Adsorbed layer on the honeycomb lattice, with a hard core and V₂

The infinite honeycomb lattice consists of the integer points (x, y) with x − y not divisible by 3, with metric R² = x² + xy + y². Each site has an occupation n = 0 or 1, and H = Σ V nᵢnⱼ, counting each pair once, with couplings labelled by symmetry class. No two particles may form a pair of class 1. The particles model adatoms on the threefold hollows of a close-packed layer, ignoring any lower symmetry of the substrate.

class | R² | example | pairs per site
1 | 1 | (1,0) to (0,1) | 3/2
2 | 3 | (2,0) to (0,1) | 3

Bound the least energy per site E₀ at each coverage θ from 0 to close packing, for V₂ = 1.

With spatial averages θ = ⟨n⟩ and P = ⟨nᵢnⱼ⟩, the energy per site is E = 3V₂P₂. An inequality that holds in every state of a small cluster can be averaged over all the cluster's symmetry images. That makes it a linear constraint on these moments in any configuration, periodic or not. Below, a, b, c, … are the values on a cluster's sites, in order, and brackets give the classes of their pairs. Coexisting domains of two structures attain the chord between their points (θ, E). Kanamori's method proves a chord to be E₀ by writing E minus the chord as a sum of nonnegative terms.

For V₂ = 1, E = 3P₂. A search of periodic cells suggests these structures, with moments (θ, P₂):
I: the empty lattice; (0, 0); E = 0
II: particles only at (0,1), (2,1), with periods (2,2), (−2,4) (8-site 2×2 cell); (1/4, 0); E = 0
III: particles only where 2x − 5y ≡ 1, 2, 5, 13, 16, 17 mod 24 (16-site cell); (3/8, 1/6); E = 1/2
IV: particles only where 7x − y ≡ 1, 4, 10, 14, 16, 20, 26, 29, 31, 35, 40, 44 mod 45 (30-site cell); (2/5, 2/9); E = 2/3
V: particles only where x − y ≡ 2 mod 3 (2-site cell); (1/2, 1/2); E = 3/2

Chord I–II is exact, as E = 3P₂ ≥ 0.
On the centred triangle a (1,−1), b (1,0), c (2,0), d (0,1) [ab, bc, bd excluded; ac, ad, cd in class 2], the integer N = a+b+c+d has ⟨N⟩ = 4θ and ⟨N²⟩ = 4θ + 6P₂, so (N−1)(N−2) ≥ 0 gives L₁ = 1 − 4θ + 3P₂ ≥ 0.
Chord II–III is exact, as E − (4θ − 1) = L₁ ≥ 0.
On the 9-site cluster a (−1,0), b (1,0), c (2,0), d (−1,1), e (0,1), f (2,1), g (−2,2), k (0,2), l (1,2), add these lines, whose means follow the arrows:
  −3(c + l) − 4(a + g) − 6(b + d + k) − 8e → −40θ
  4(bd + dk) + 2(ae + ag + bk + eg) + ce + el → 18P₂
  2(ab + gk) − (bl + ck) − 2ef → 0, in a further class 3, with R² = 4
  2(ac + gl) − 4df → 0, in a further class 5, with R² = 9
Over 85 allowed states the least sum is −12, so L₂ = 6 − 20θ + 9P₂ ≥ 0.
Chord III–IV is exact, as E − ((20/3)θ − 2) = (1/3)L₂ ≥ 0.
On (1,0), (2,0), (0,1) [ab, ac excluded; bc in 2], (a+b+c−1)(a+b+c−2) ≥ 0 gives L₃ = 1 − 3θ + P₂ ≥ 0.
On a cluster of 16 sites, optimized weights (not listed), checked on all 2,926 allowed states, give L₄ = 25 − 79θ + 30P₂ ≥ 0.
Chord IV–V is not proved: E − ((25/3)θ − 89/33) = (13/11)L₃ + (2/33)L₄ ≥ 0 falls 1/33 short, at moments (5/11, 4/11) for which no structure was found.
On (2,0), (0,1) [in class 2], L₅ = ⟨b(1−a)⟩ = θ − P₂ ≥ 0.
Also 1/2 − θ = (1/2)L₃ + (1/2)L₅, so V is close-packed.

So at chemical potential μ the ground state has θ = 1/4 for 0 < μ < 4 and θ = 3/8 for 4 < μ < 20/3. This leaves out the structures next to an unproved chord. A linear program at fixed θ also bounds E₀, starting from the range that the one-site moment leaves each term alone (Fréchet's inequalities). The table gives its bound at the θ of II, III, IV and V as larger clusters are admitted, and the worst gap there, relative to |E| = 3/2 of V.

θ | 1/4 | 3/8 | 2/5 | 1/2 | gap
each term alone (Fréchet) | 0 | 0 | 0 | 0 | 100%
plus L on ≤ 3 sites | 0 | 3/8 | 3/5 | 3/2 | 8.3%
plus L on ≤ 4 sites | 0 | 1/2 | 3/5 | 3/2 | 4.4%
plus L on ≤ 9 sites | 0 | 1/2 | 2/3 | 3/2 | 0
plus L on ≤ 16 sites | 0 | 1/2 | 2/3 | 3/2 | 0

The searches whose results were kept took 1 s.